Rotational levels of ⁴⁰Ar¹⁹F⁺ up to J = 80

For the ¹Σ⁺ state of ⁴⁰Ar¹⁹F⁺, let ρ = r/(1.631 Å) > 0 be the scaled bond length and z = 1 − 1/ρ. At rotational quantum number J, in cm⁻¹,

H_J = 0.4921(−d²/dρ² + J(J + 1)/ρ²) + V, V = 256000z² − 340000z³ − 411000z⁴ − 949000z⁵ + 9200000z⁶.

The constant B = 0.4921 belongs to the reduced mass 12.877 u. V was fitted to CCSD(T)/def2-TZVPP energies from 1.42 to 1.97 Å (rms error 5 cm⁻¹ about its unrounded minimum) and made to keep a single well outside that range; the rounded numbers define H_J.

Bound the lowest eigenvalue E(J) for J ≤ 80, and the rotational constant B₀ = 0.4921⟨1/ρ²⟩ of the J = 0 state. All claims are about this model, not about experiment.

Bounds, including the coefficients of linear ones, the range of B₀'s percentage change and any figure marked "at least", are rounded outwards (lower ones down, upper ones up). Gaps and percentages come from the printed numbers.

By Sturm's theorem V ≥ 164860(z − 0.0005)² − 0.12 for all z < 1. The right side is Kratzer's potential, 164860/ρ² − 329555.1/ρ + 164695.1. Its 1/ρ² term joins the centrifugal one, leaving a Coulomb problem at any J. With g = 164860/0.4921 = 335013.209 and n = ½ + √(g + (J + ½)²),

E(J) ≥ 164860·0.9995²·(1 − g/n²) − 0.12.

At J = 0, n = 579.303472 and E ≥ 284.1; at J = 80, n = 584.874417 and E ≥ 3401.2. The curve 164000z², also under V and with its own g = 333265.596, gives a lower bound β on the next level when n is raised by 1.

Trial functions ρ^p exp(−bρ) have rational moments. For J = 0 take p = 718 and b = 716, so that (1436 − k)⟨zᵏ⁺¹⟩ = (4 − 2k)⟨zᵏ⟩ + k⟨zᵏ⁻¹⟩ and ⟨z⟩ = 0.00279, ⟨z²⟩ = 0.000700746, ⟨z³⟩ = 3.885×10⁻⁶, ⟨z⁴⟩ = 1.46×10⁻⁶, ⟨z⁵⟩ = 6.77×10⁻⁹ and ⟨z⁶⟩ = 5.08×10⁻⁹. The kinetic energy is 0.4921·716²/1435 = 175.803 and ⟨V⟩ = 179.391 − 1.321 − 0.601 − 0.006 + 0.047. The sum ε, rounded up below, is an upper bound, and with the variance σ² Temple's lower bound is ε − σ²/(β − ε).

J | Kratzer's bound | p | b | ε | σ² | β | Temple's bound
0 | 284.1 | 718 | 716 | 353.32 | 243 | 849 | 352.82
20 | 489.8 | 717.6 | 715 | 558.82 | 243 | 1053.8 | 558.32
40 | 1084.4 | 714.3 | 710 | 1153.85 | 248 | 1645.9 | 1153.33
60 | 2059.4 | 710.1 | 703 | 2132.79 | 254 | 2616.8 | 2132.25
80 | 3401.2 | 702.94 | 692 | 3486.29 | 265 | 3952.9 | 3485.71

At J = 80 the gap between the bounds, relative to the rotational energy 3133, is 2.7% with Kratzer's curve (200 ms) and 0.019% with Temple's (70 ms, given β). Mixing in the powers ρ^(p−2) to ρ^(p+2) gives [3486.14997, 3486.15053], or 1.8×10⁻⁵% (3 ms, given β, p and b), and with ρ^(p−4) to ρ^(p+4) the gap is 3.2×10⁻⁸% (6 ms). Those nine functions give 353.197979 ≤ E(0) ≤ 353.197981, 558.699687 ≤ E(20) ≤ 558.699688, 1153.722801 ≤ E(40) ≤ 1153.722803, 2132.657578 ≤ E(60) ≤ 2132.657579 and 3486.150453 ≤ E(80) ≤ 3486.150454.

H_J is linear in λ = J(J + 1), so E is a minimum of linear functions and concave in λ. It lies above the chord from λ = 0 to 6480, and below the line given by the J = 0 trial function, whose ⟨1/ρ²⟩ is 1432²/(1436·1435). For all 81 values of J at once,

353.197 + 0.48348λ ≤ E(J) ≤ 353.32 + 0.489704λ.

At J = 40 (λ = 1640) this reads 1146.1042 ≤ E ≤ 1156.43456. The chord loses 7.6 there, against 69 for Kratzer's curve.

B₀ is the slope at λ = 0, so it lies between the slopes of the chords on either side. The operator is just as well defined for the unphysical λ = ±¼. Thirteen functions give E ≥ 353.075557383 at λ = −¼, E ≤ 353.197980021 at 0 and E ≥ 353.320402536 at ¼, so 0.48969006 ≤ B₀ ≤ 0.48969056. Zero-point motion thus changes the rotational constant of ⁴⁰Ar¹⁹F⁺ by −0.4898% to −0.4896%. Dunham's first-order estimate, with ω = 2√(0.4921·256000) and a₁ = −340000/256000 − 2, is B + 3B²(1 + a₁)/ω = 0.4897174, too high by at least 2.6×10⁻⁵.

Concavity also makes the rigid rotor E(0) + B₀λ an upper bound. Its certified excess, beside the usual centrifugal estimate (0.4921²/256000)λ², is:

J | excess | estimate
20 | [0.16811, 0.16833] | 0.16687
40 | [2.56687, 2.56770] | 2.5442
60 | [12.8060, 12.8079] | 12.672
80 | [40.2391, 40.2424] | 39.721

At J = 80 the estimate is too low by at least 0.51.

Gaps and ratios use the printed bounds unless stated. Intermediate decimals and uncertified values are each rounded from full precision.